A particle in a wavy disc with the harmonics 2, 5 and 6

A hard wall follows (1.5ρ cos t, ρ sin t), with ρ = 1 + 0.2 cos 2t + 0.05 cos 5t − 0.02 cos 6t. Bound the lowest eigenvalue λ of the continuum −∇² inside.

Bounds, including those on the sums u and v, are rounded outwards (lower ones down, upper ones up). Percentages come from the printed bounds.

The area is 1.532175π, so Faber–Krahn gives λ ≥ 3.774. In polar coordinates, these two sums solve −∇²ψ = k²ψ exactly, for k = 2.17 and 2.35:

u = J₀(2.17r) − 0.02 J₁(2.17r) cos θ + 1.1 J₂(2.17r) cos 2θ − 0.37 J₃(2.17r) cos 3θ + 0.41 J₄(2.17r) cos 4θ + 1.9 J₅(2.17r) cos 5θ − 3.9 J₆(2.17r) cos 6θ
v = J₀(2.35r) + 0.13 J₁(2.35r) cos θ + J₂(2.35r) cos 2θ − 0.14 J₃(2.35r) cos 3θ + 0.18 J₄(2.35r) cos 4θ + 0.84 J₅(2.35r) cos 5θ − 0.86 J₆(2.35r) cos 6θ

Along the part of the wall that symmetry doesn't repeat, with each term rounded to three decimals and left out if that gives zero:

t | r, θ | u on the wall | v on the wall
0° | 1.845, 0.0° | −0.397 + 0.001 + 0.400 − 0.159 + 0.115 + 0.252 − 0.192 = 0.020 | −0.355 − 0.024 + 0.270 − 0.061 + 0.059 + 0.146 − 0.061 = −0.026
15° | 1.746, 10.1° | −0.402 + 0.425 − 0.133 + 0.078 + 0.131 − 0.072 = 0.027 | −0.388 − 0.013 + 0.317 − 0.052 + 0.041 + 0.077 − 0.023 = −0.041
30° | 1.499, 21.1° | −0.333 − 0.004 + 0.393 − 0.059 + 0.007 − 0.030 + 0.040 = 0.014 | −0.383 + 0.016 + 0.338 − 0.025 + 0.004 − 0.018 + 0.013 = −0.055
45° | 1.230, 33.7° | −0.128 − 0.008 + 0.197 + 0.018 − 0.026 − 0.048 + 0.022 = 0.027 | −0.220 + 0.041 + 0.186 + 0.008 − 0.015 − 0.030 + 0.007 = −0.023
60° | 1.037, 49.1° | 0.083 − 0.007 − 0.064 + 0.053 − 0.020 − 0.010 − 0.004 = 0.031 | −0.016 + 0.044 − 0.062 + 0.024 − 0.012 − 0.006 − 0.001 = −0.029
75° | 0.911, 68.1° | 0.237 − 0.004 − 0.276 + 0.042 + 0.001 + 0.012 − 0.003 = 0.009 | 0.143 + 0.027 − 0.277 + 0.019 + 0.008 − 0.001 = −0.081
90° | 0.820, 90.0° | 0.352 − 0.331 + 0.009 + 0.002 = 0.032 | 0.266 − 0.336 + 0.005 + 0.001 = −0.064
105° | 0.810, 111.9° | 0.364 + 0.004 − 0.235 − 0.031 − 0.007 − 0.001 = 0.094 | 0.279 − 0.028 − 0.239 − 0.015 − 0.004 − 0.001 = −0.008
120° | 0.980, 130.9° | 0.152 + 0.007 − 0.060 − 0.047 − 0.017 + 0.007 − 0.003 = 0.039 | 0.055 − 0.046 − 0.059 − 0.021 − 0.010 + 0.005 − 0.001 = −0.077
135° | 1.320, 146.3° | −0.211 + 0.006 + 0.204 − 0.020 − 0.033 + 0.066 + 0.032 = 0.044 | −0.293 − 0.032 + 0.187 − 0.009 − 0.018 + 0.041 + 0.011 = −0.113
150° | 1.619, 158.9° | −0.382 + 0.002 + 0.373 + 0.065 + 0.009 + 0.041 + 0.060 = 0.168 | −0.403 − 0.001 + 0.303 + 0.026 + 0.005 + 0.024 + 0.020 = −0.026
165° | 1.708, 169.9° | −0.400 + 0.001 + 0.441 + 0.131 + 0.074 − 0.121 − 0.064 = 0.062 | −0.396 + 0.009 + 0.339 + 0.052 + 0.039 − 0.071 − 0.021 = −0.049
180° | 1.695, 180.0° | −0.398 + 0.001 + 0.475 + 0.151 + 0.095 − 0.185 − 0.127 = 0.012 | −0.398 + 0.008 + 0.368 + 0.060 + 0.050 − 0.109 − 0.041 = −0.062

A fine grid with a bound on the second derivative proves u ≥ 0.0069 and v ≤ −0.0068 on the whole wall. As v(0) = 1, a nodal domain of v lies inside, so λ ≤ 2.35² = 5.5225. If u were negative somewhere inside, that nodal domain would have the level 2.17², and so by Faber–Krahn an area of at least 1.228π. For r ≤ 0.6, |Jₘ(x)| ≤ (x/2)ᵐ/m! gives u ≥ J₀(1.302) − 0.269 > 0. The remaining area 1.172175π is too small. So u is positive, and by Barta λ ≥ 2.17² = 4.7089. Linear programs for the coefficients, which must leave a margin for the gaps in the grid, give:

highest order | lower | upper | gap/upper | time
0 | 1.69 | none found | – | 0.1 s
1 | 1.83 | 8.61 | 79% | 0.3 s
2 | 4.48 | 5.61 | 20% | 0.3 s
4 | 4.53 | 5.59 | 19% | 0.4 s
7 | 4.85 | 5.27 | 8.0% | 0.8 s
11 | 4.97 | 5.14 | 3.3% | 1.1 s
17 | 5.00 | 5.12 | 2.3% | 1.5 s

The best lower bound, 5.00, beats Faber–Krahn by 32%.